Ground state of 21 particles with the inverse-cube repulsion 1/r³ in a 3D quartic trap

21 identical classical particles move in 3 dimensions, each with the energy U = ρ⁴/4 at distance ρ from the centre. Each of the 210 pairs adds v = 1/r³, with r the straight-line distance. Enclose the lowest energy E₀ over all configurations.

Bounds, including the cost of any other n, are rounded outwards (lower ones down, upper ones up). Gaps come from the printed bounds.

The tangent in r² at r = 2.01 gives v ≥ 0.30785 − 0.045721r² (rounded outwards). As Σ_pairs r² ≤ 21 Σρ², each particle is left with U − 0.960141ρ² ≥ −0.92188, and E₀ ≥ 45.2.

The best of 600 numerical descents (point group D3h), with its particles grouped by ρ, and with distances and energies from the unrounded positions:
particles | ρ | nearest r | ΣU | Σv within
1 | 0 | 1.548 | 0 | 0
20 | 1.55 to 1.57 | 1.24 | 29.83 | 34.53
Pairs between rows add 5.24. The total, verified and rounded up, gives E₀ ≤ 69.60.

Let K(x, x′) = Σ_m K_m(ρ, ρ′) P_m(cos γ), with Legendre polynomials of the angle γ at the centre. If each K_m is a positive semidefinite form in a few functions of ρ, then Σ_ij K, with i = j included, is a sum of squares. Subtracting it and sharing the one-body terms among the pairs gives E₀ ≥ 210 min [v − 2K(x, x′) + W(x) + W(x′)] with W = [U − K(x, x)]/20. With functions adapted to the trial configuration above, a semidefinite program picks K at sampled positions, and the minimum is then bounded rigorously on small cells, and far out by the growth of U. Its dual, the relaxed optimum, is a pair distribution that no configuration need have. The table gives its (uncertified) particle count and mean ρ in zones cut midway between the rows above. Gaps are relative to 21a|v′(a)| = 33.0, with a = 1.24 the median nearest distance.
functions for m = 0, 1, … | relaxed optimum | lower bound | gap | seconds
3 1 1 1 | 0.8 at 0.59, 20.2 at 1.41 | 58.2 | 35% | 5.8
4 2 2 1 1 | 0.03 at 0.45, 20.97 at 1.49 | 65.87 | 11% | 7.6
5 3 2 2 2 1 1 | 1.21 at 0.33, 19.79 at 1.56 | 68.94 | 2.0% | 8.1
5 4 3 3 2 2 2 1 1 | 1 at 0.01, 20 at 1.56 | 69.17 | 1.3% | 10
6 5 4 3 3 3 2 2 2 1 1 0 1 | 1 at 0.02, 20 at 1.56 | 69.19 | 1.2% | 12

A harmonic costs nothing on a thin shell where its own sum vanishes. On the trial's largest row, the unrounded angles give Σ_ij P_m(cos γ) = 0, 0.001, 0.08, 0.21, 0.002, 4.11, 13.65, 103.36, 12, 3.17, 7.71, 11.54 for m = 1 to 12. Of the best kernel's gap of 0.41 (with shares from unrounded values), 30% is the trial's Σ_ij K, led by m = 6 (17%), m = 4 (7%) and m = 3 (4%). Passing from sampled positions to whole cells loses 4%, and the rest is pairs above the minimum.

The number n of particles with ρ < 0.75 is 1 in the trial and 1 in the best kernel's relaxed optimum. Once n is fixed, pairs with two, one or no particles there can have separate minima. For n = 1 a new kernel gives 20 × 0.328338 + 190 × 0.329495 ≥ 69.17. One more kernel is made for n = 0 and one for n = 2 to 21 together (30 s in all), and each n takes the best bound from any kernel, the earlier ones included:
n | E, at least
0 | 69.95
1 | 69.19
2 | 69.75
3 | 70.52
4 to 21 | 71.35
Every ground state thus has n = 1, and any other n costs at least 0.15 more. In all, 69.19 ≤ E₀ ≤ 69.60, a gap of 1.2% against the tangent's 74%.